The transverse-field Ising model on a 10-site fragment of the face-centred cubic lattice, at Γ = 2

With Pauli matrices on 10 sites, H = C − Γ Σ Xᵢ and C = Σ J ZᵢZⱼ over 21 bonds:
J = 1 on 1–2, 1–3, 1–4, 1–5, 2–3, 2–4, 2–7, 3–5, 3–7, 4–5, 4–6, 4–7, 4–8, 5–7, 5–8, 5–9, 6–8, 7–8, 7–10, 8–9, 8–10
Bound the lowest energy E₀.

Bounds are rounded outwards (lower ones down, upper ones up), and the values g(b) are rounded down before they are summed. Errors come from the printed bounds.

C is least, −7, in 108 configurations, such as {1,2,5,6,7,8} down, which frustrates 1–2, 1–5, 2–7, 5–7, 5–8, 6–8, 7–8. So −7 − 10×2 = −27 ≤ E₀ ≤ −20, the energy with every X = 1. Give each site half of its bonds' energy, of size at most ½Σ|J|. Xᵢ anticommutes with that, so E₀ ≥ −3×√(2² + 1²) − 3×√(2² + 2²) − 4×√(2² + 3²) ≥ −29.616. That ignores frustration. Sharing out only 0.3C, and bounding the rest by C's minimum, E₀ ≥ −0.7×7 − 3×√(2² + 0.3²) − 3×√(2² + 0.6²) − 4×√(2² + 0.9²) ≥ −26.004.

No off-diagonal element is positive, so E₀ ≥ min Hψ/ψ over configurations, for any ψ > 0 (Barta). Take ψ = r^(C/2) with r = 0.836. If flipping site i raises C by 2bᵢ, then Hψ/ψ = Σ g(bᵢ) with g(b) = −b/2 − 2×0.836ᵇ, which is at least −3.683 at b = 6, −2.977 at 4, −2.398 at 2, −2 at 0, −1.862 at −2, −2.095 at −4, −2.859 at −6. The worst configuration at each value of C:
C | configurations | down spins of the worst | Hψ/ψ
−7 | 108 | {1,2,5,6,7,8} | g(6) + g(4) + 2g(2) + 6g(0) ≥ −23.456
−3 | 360 | {2,5,6} | g(6) + g(4) + g(2) + 4g(0) + 3g(−2) ≥ −22.644
1 | 342 | {3,4} | g(6) + g(4) + 3g(0) + 4g(−2) + g(−4) ≥ −22.203
5 | 138 | {1,2,4…8} | g(4) + 2g(2) + 6g(−2) + g(−6) ≥ −21.804
9 | 56 | {8} | g(6) + 3g(0) + 6g(−4) ≥ −22.253
13 | 12 | {1} | g(4) + 5g(−2) + 2g(−4) + 2g(−6) ≥ −22.195
17 | 6 | {6} | g(2) + 2g(−2) + 5g(−4) + 2g(−6) ≥ −22.315
21 | 2 | {} | 3g(−2) + 3g(−4) + 4g(−6) ≥ −23.307
So Barta's bound is E₀ ≥ −23.456.

The eigenvector certifies −21.95023 ≤ E₀ ≤ −21.95022. It has mean X ≈ 0.92, and weight ≈ 0.38 on the 108 minima of C. Optimized Barta and Rayleigh bounds, with sizes counted after symmetry, and errors from that upper end relative to the 1.95022 that it gains below −20:
  log ψ ∝ C (1 parameter): −23.446 (77%) and −21.896 (2.8%)
  a weight per bond (6 parameters): −23.229 (66%) and −21.901 (2.5%)
  + ZᵢZⱼ at distance 2 (11 parameters, 0.1 s): −22.268 (16%) and −21.9471 (0.16%)
  + all ZᵢZⱼ (12 parameters, 0.1 s): −22.154 (10%) and −21.9490 (0.063%)
  + any function of each bᵢ (22 parameters, 0.1 s): −22.009 (3.0%) and −21.95008 (<0.01%)
Minimizing ⟨H⟩ subject only to ⟨O†O⟩ ≥ 0 needs no enumeration. It gives −22.087 (7.0%; 40 moments) with O spanned by 1 and single Paulis, −22.087 (7.0%; 98 moments) with bond ZZ too and −21.9532 (0.15%; 597 moments, 1 s) with all bond strings.

The two simple lower bounds at other fields, each retuned, with wC shared out among the sites and the rest bounded by C's minimum:
Γ | w | anticommutation ≥ | r | Barta ≥ | E₀ ≤
0.25 | 0.05 | −9.39 | 0.6 | −8.73 | −8.22
1 | 0.15 | −16.51 | 0.757 | −14.67 | −13.26
3 | 0.45 | −35.51 | 0.8755 | −32.72 | −31.39
10 | 1 | −102.51 | 0.9544 | −101.08 | −100.48